Testing ten moments of five fermion modes

The c are fermion operators, and n = c†c. Does any state have these means?
  (a) ⟨n₁n₂⟩ = 0.5, ⟨n₁n₃⟩ = 0.6, ⟨n₁n₄⟩ = 0.1, ⟨n₄n₅⟩ = 0.1, ⟨n₁c†₂c₃⟩ = −0.1, ⟨n₁c†₂c₄⟩ = 0.2, ⟨n₁c†₃c₄⟩ = 0, ⟨n₄c†₁c₅⟩ = 0, ⟨c†₁c†₂c₅c₄⟩ = 0.2, ⟨c†₁c†₃c₅c₄⟩ = −0.2
  (b) ⟨n₁n₂⟩ = 0.28, ⟨n₁n₃⟩ = 0.36, ⟨n₁n₄⟩ = 0.04, ⟨n₄n₅⟩ = 0.36, ⟨n₁c†₂c₃⟩ = 0.12, ⟨n₁c†₂c₄⟩ = −0.04, ⟨n₁c†₃c₄⟩ = −0.12, ⟨n₄c†₁c₅⟩ = −0.02, ⟨c†₁c†₂c₅c₄⟩ = 0.24, ⟨c†₁c†₃c₅c₄⟩ = −0.06
  (c) ⟨n₁n₂⟩ = 0.3, ⟨n₁n₃⟩ = 0.36, ⟨n₁n₄⟩ = 0.2, ⟨n₄n₅⟩ = 0.54, ⟨n₁c†₂c₃⟩ = 0.2, ⟨n₁c†₂c₄⟩ = 0.1, ⟨n₁c†₃c₄⟩ = −0.1, ⟨n₄c†₁c₅⟩ = −0.3, ⟨c†₁c†₂c₅c₄⟩ = 0.12, ⟨c†₁c†₃c₅c₄⟩ = 0
  (d) ⟨n₁n₂⟩ = 0.2, ⟨n₁n₃⟩ = 0.2, ⟨n₁n₄⟩ = 0.05, ⟨n₄n₅⟩ = 0.05, ⟨n₁c†₂c₃⟩ = −0.2, ⟨n₁c†₂c₄⟩ = 0.1, ⟨n₁c†₃c₄⟩ = −0.1, ⟨n₄c†₁c₅⟩ = −0.05, ⟨c†₁c†₂c₅c₄⟩ = 0.1, ⟨c†₁c†₃c₅c₄⟩ = −0.1

(a) For A = x₁·c₂c₁ + x₂·c₃c₁ + x₃·c₄c₁ + x₄·c₅c₄ with real x, every state has ⟨A†A⟩ = xᵀMx ≥ 0 (the D condition). Here Mᵢⱼ is the real part of ⟨Oᵢ†Oⱼ⟩, for the operators O in A. The given means are real, so the adjoint of each operator has the same mean:
  M₁₁ = ⟨n₁n₂⟩; M₁₂ = ⟨n₁c†₂c₃⟩; M₁₃ = ⟨n₁c†₂c₄⟩; M₁₄ = ⟨c†₁c†₂c₅c₄⟩
  M₂₂ = ⟨n₁n₃⟩; M₂₃ = ⟨n₁c†₃c₄⟩; M₂₄ = ⟨c†₁c†₃c₅c₄⟩
  M₃₃ = ⟨n₁n₄⟩; M₃₄ = −⟨n₄c†₁c₅⟩
  M₄₄ = ⟨n₄n₅⟩
With the given numbers, M = [[0.5, −0.1, 0.2, 0.2], [−0.1, 0.6, 0, −0.2], [0.2, 0, 0.1, 0], [0.2, −0.2, 0, 0.1]]. No principal 2 × 2 minor is negative. Completing squares,
  10xᵀMx = (2x₁ + x₃)² + (x₁ − x₂ + 2x₄)² + 5x₂² − 3x₄².

The squared forms are independent, so a negative coefficient makes xᵀMx negative for some x, and no state has these means. For example, A = c₂c₁ − c₄c₁ − c₅c₄ demands ⟨n₁n₂⟩ + ⟨n₁n₄⟩ + ⟨n₄n₅⟩ − 2⟨n₁c†₂c₄⟩ − 2⟨n₄c†₁c₅⟩ − 2⟨c†₁c†₂c₅c₄⟩ ≥ 0, but 0.5 + 0.1 + 0.1 − 2·0.2 − 2·0.2 = −0.1.

(b) With the given numbers, M = [[0.28, 0.12, −0.04, 0.24], [0.12, 0.36, −0.12, −0.06], [−0.04, −0.12, 0.04, 0.02], [0.24, −0.06, 0.02, 0.36]]. Completing squares,
  50xᵀMx = (1/2)(−2x₁ − 6x₂ + 2x₃ + x₄)² + (1/12)(12x₁ + 13x₄)² + (41/12)x₄².

No square has a negative coefficient, which proves nothing by itself. But the means are those of 3|11100⟩ − |11010⟩ + 2|11001⟩ + 3|10101⟩ − |10011⟩ + 3|01101⟩ + |01011⟩ + 4|00111⟩ (created in the order of the modes), of squared norm 50.

(c) With the given numbers, M = [[0.3, 0.2, 0.1, 0.12], [0.2, 0.36, −0.1, 0], [0.1, −0.1, 0.2, 0.3], [0.12, 0, 0.3, 0.54]]. Completing squares,
  50xᵀMx = (1/3)(2x₁ + 5x₃ + 9x₄)² + (5/3)(x₁ − 3x₂ + x₃)² + 3(5x₁ + x₂)² − 63x₁².

No state has these means: A = c₂c₁ − c₃c₁ − 2c₄c₁ + c₅c₄ demands ⟨n₁n₂⟩ + ⟨n₁n₃⟩ + 4⟨n₁n₄⟩ + ⟨n₄n₅⟩ − 2⟨n₁c†₂c₃⟩ − 4⟨n₁c†₂c₄⟩ + 4⟨n₁c†₃c₄⟩ + 4⟨n₄c†₁c₅⟩ + 2⟨c†₁c†₂c₅c₄⟩ − 2⟨c†₁c†₃c₅c₄⟩ ≥ 0, but 0.3 + 0.36 + 4·0.2 + 0.54 − 2·0.2 − 4·0.1 + 4·(−0.1) + 4·(−0.3) + 2·0.12 = −0.16.

(d) With the given numbers, M = [[0.2, −0.2, 0.1, 0.1], [−0.2, 0.2, −0.1, −0.1], [0.1, −0.1, 0.05, 0.05], [0.1, −0.1, 0.05, 0.05]]. Completing squares,
  20xᵀMx = (2x₁ − 2x₂ + x₃ + x₄)².

The means pass, and are those of −2|11000⟩ + 2|10100⟩ − |10010⟩ + 2|10001⟩ − |01010⟩ − 2|01001⟩ + |00101⟩ − |00011⟩, of squared norm 20.